Casimir bounds for spins 2 on a polyhedron of 4 triangles, 4 quadrilaterals and 4 hexagons

All 16 sites have spin s = 2. H = Σ J Sᵢ·Sⱼ over 26 bonds:
J = 1 on the path 1–2–…–16, 1–3, 1–16, 2–7, 4–13, 5–12, 6–8, 7–16, 8–15, 9–11, 10–15, 14–16
Bound E₀, the lowest of its 1.5×10¹¹ energies, by splitting H into solvable pieces.

Bounds, including those in the coupled state's steps, are rounded outwards (lower ones down, upper ones up). Gaps, the slack and its shares come from the printed numbers.

If H is a sum of pieces, E₀ is at least the sum of their lowest eigenvalues. S(A) sums the spins on the sites A, so S(A)² = Σ s(s+1) + 2Σ Sᵢ·Sⱼ. Two such spins of sizes a and b, coupled to c (written a ⊗ b → c), have S(A)·S(B) = [c(c+1) − a(a+1) − b(b+1)]/2. Images are under the 4 symmetries generated by (1 2)(5 13)(6 14)(7 16)(8 15)(9 10) and (1 9)(2 10)(3 11)(4 12)(5 13)(6 14)(7 15)(8 16).

Minimizing each bond, E₀ ≥ −26×2×(2 + 1) = −156. That would need S₇·S(2,6,8,16) = −4×6 = −24, below its minimum −18.

A star is a site with some of its neighbours. A linear program shares the couplings among stars:
  0.5 S₇·S(2,6,8,16) ≥ −0.5×2×(8 + 1) = −9; likewise S₈·S(6,7,9,15), S₁₅·S(8,10,14,16) and S₁₆·S(1,7,14,15)
  0.5 S₁·S(2,3,16) ≥ −0.5×2×(6 + 1) = −7; likewise S₂·S(1,3,7), S₉·S(8,10,11) and S₁₀·S(9,11,15)
  0.5 S₃·S(1,2,4) ≥ −0.5×2×(6 + 1) = −7; likewise S₁₁·S(9,10,12)
  0.5 S₄·S(3,5,13) ≥ −0.5×2×(6 + 1) = −7; likewise S₁₂·S(5,11,13)
  0.5 S₅·S(4,6,12) ≥ −0.5×2×(6 + 1) = −7; likewise S₁₃·S(4,12,14)
  0.5 S₆·S(5,7,8) ≥ −0.5×2×(6 + 1) = −7; likewise S₁₄·S(13,15,16)
Pairs in several pieces get their full J: 2×0.5 = 1 on 1–2, 1–3, 1–16, 3–4, 4–5, 5–6, 6–7, 7–8, 7–16 (and pairs equivalent by symmetry). So E₀ ≥ −4×9 − 4×7 − 2×7 − 2×7 − 2×7 − 2×7 = −120. No weights do better: ⟨Sᵢ·Sⱼ⟩ = −6 on 1–2, 3–4, 5–6, 7–16; −4 on 1–3, 1–16, 4–5, 6–7, 7–8 (and images) obeys all such inequalities at this energy. But it makes S(1,2,3)² = 18 + 2×(−6 − 2×4) = −10, below its minimum 0.

Adding triangles:
  S₅·S(4,6,12) ≥ −2×(6 + 1) = −14; likewise S₁₃·S(4,12,14)
  0.5 S(1,2,3)² ≥ 0; likewise S(9,10,11)²
  0.5 S(6,7,8)² ≥ 0; likewise S(14,15,16)²
  0.5 S₇·S(2,16) ≥ −0.5×2×(4 + 1) = −5; likewise S₈·S(9,15), S₁₅·S(8,10) and S₁₆·S(1,7)
  0.5 S₁·S₁₆ ≥ −0.5×2×(2 + 1) = −3; likewise S₂·S₇, S₈·S₉ and S₁₀·S₁₅
  S₃·S₄ ≥ −2×(2 + 1) = −6; likewise S₁₁·S₁₂
Pairs in several pieces get their full J: 2×0.5 = 1 on 1–16, 7–16 (and pairs equivalent by symmetry). Subtract the squares' s(s+1) terms, 6×6 = 36. So E₀ ≥ −2×14 − 4×5 − 4×3 − 2×6 − 36 = −108. Bicliques such as S(1,7)·S(2,16) gain nothing.

Any state's mean energy bounds E₀ from above. A collinear state with 2, 3, 5, 8, 10, 11, 13, 16 down frustrates 2–3, 6–7, 10–11, 14–15 and gives −22×4 + 4×4 = −72. In a coupled state Sᵢ acts as gᵢS(A) (projection theorem), with g = 1 at first. Joining A to B adds the energy K times the product S(A)·S(B), where K = Σ J gᵢgⱼ over the bonds between them:
  Align S(1,9) to 4: g = 1/2.
  Align S(2,8,16) to 6: g = 1/3.
  Align S(3,11) to 4: g = 1/2.
  Align S(4,6,12) to 6: g = 1/3.
  S(4,6,12) with S₅, 6 ⊗ 2 → 4: product (20 − 42 − 6)/2 = −14, K = 3×1×(1/3) = 1, energy −14; g scales by (42 − 14)/20 = 7/5 and −2/5.
  S(4,5,6,12) with S₁₄, 4 ⊗ 2 → 6: product (42 − 20 − 6)/2 = 8, K = 0, energy 0; g scales by (20 + 8)/42 = 2/3 and 1/3.
  S(4,5,6,12,14) with S₁₃, 6 ⊗ 2 → 4: product (20 − 42 − 6)/2 = −14, K = 2×1×(14/45) + 1×(1/3) = 43/45, energy −602/45; g scales by (42 − 14)/20 = 7/5 and −2/5.
  S(2,8,16) with S₇, 6 ⊗ 2 → 4: product (20 − 42 − 6)/2 = −14, K = 3×1×(1/3) = 1, energy −14; g scales by (42 − 14)/20 = 7/5 and −2/5.
  S(2,7,8,16) with S₁₀, 4 ⊗ 2 → 6: product (42 − 20 − 6)/2 = 8, K = 0, energy 0; g scales by (20 + 8)/42 = 2/3 and 1/3.
  S(2,7,8,10,16) with S₁₅, 6 ⊗ 2 → 4: product (20 − 42 − 6)/2 = −14, K = 2×1×(14/45) + 1×(1/3) = 43/45, energy −602/45; g scales by (42 − 14)/20 = 7/5 and −2/5.
  S(1,9) with S(2,7,8,10,15,16), 4 ⊗ 4 → 2: product (6 − 20 − 20)/2 = −17, K = 3×1×(98/225)×(1/2) + 1×(7/15)×(1/2) = 133/150, energy −2261/150; g scales by 1/2 and 1/2.
  S(1,2,7,8,9,10,15,16) with S(4,5,6,12,13,14), 2 ⊗ 4 → 6: product (42 − 6 − 20)/2 = 8, K = 1×(−14/75)×(98/225) + 1×(49/225)×(98/225) + 1×(−1/5)×(7/15) + 1×(49/225)×(7/15) < 0.0218470, energy < 0.174776; g scales by (6 + 8)/42 = 1/3 and 2/3.
  S(1,2,4…10,12…16) with S(3,11), 6 ⊗ 4 → 2: product (6 − 42 − 20)/2 = −28, K = 2×1×(1/12)×(1/2) + 1×(49/675)×(1/2) + 2×1×(196/675)×(1/2) + 1×(7/90)×(1/2) = 101/225, energy −2828/225.
So E₀ ≤ −2×14 − 2×602/45 − 2261/150 + 0.174776 − 2828/225 < −82.223, with S = 2.

method | certified E₀ | relative gap to −89.935
26 bonds | ≥ −156.000 | 73%
+ 92 stars | ≥ −120.000 | 33%
+ 4 triangles | ≥ −108.000 | 20%
+ 4 bicliques | ≥ −108.000 | 20%
+ mixtures of S(A)², S(B)², S(A)·S(B) on pairs, ≤ 6 connected sites, stars or bicliques (0.8 s) | ≥ −100.998 | 12%
SDP, ⟨O†O⟩ ≥ 0 for O linear in the spins (38 moments, <0.1 s) | ≥ −116.538 | 30%
SDP, O quadratic (1942 moments, 6 s) | ≥ −91.900 | 2.2%
collinear | ≤ −72.000 | 20%
coupled | ≤ −82.223 | 8.6%
matrix-product state (80 multiplets kept, S = 1, 10 s) | ≤ −89.935 | 0

Uncertified ⟨Sᵢ·Sⱼ⟩, averaged over images, in the matrix-product state (coupled state in brackets): −3.19 (−3.83) on 1–2, −2.10 (−1.11) on 1–3, −4.60 (−4.18) on 1–16, −4.60 (−4.07) on 3–4, −4.41 (−4.51) on 4–5, −4.64 (−4.67) on 5–6, −1.56 (0.04) on 6–7, −3.38 (−4.51) on 7–8, −3.82 (−4.51) on 7–16. The last split's slack, −89.935 + 108 = 18.065, divides among its pieces by how far their means in that state (from unrounded correlations) exceed their minima:
piece | mean | minimum | share with images
0.5 S(6,7,8)² | 2.5 | 0 | 28%
0.5 S(1,2,3)² | 1.6 | 0 | 18%
0.5 S₇·S(2,16) | −4.21 | −5 | 17%
0.5 S₁·S₁₆ | −2.30 | −3 | 15%
S₃·S₄ | −4.6 | −6 | 15%
S₅·S(4,6,12) | −13.45 | −14 | 6%
Rounding makes the shares total 99%.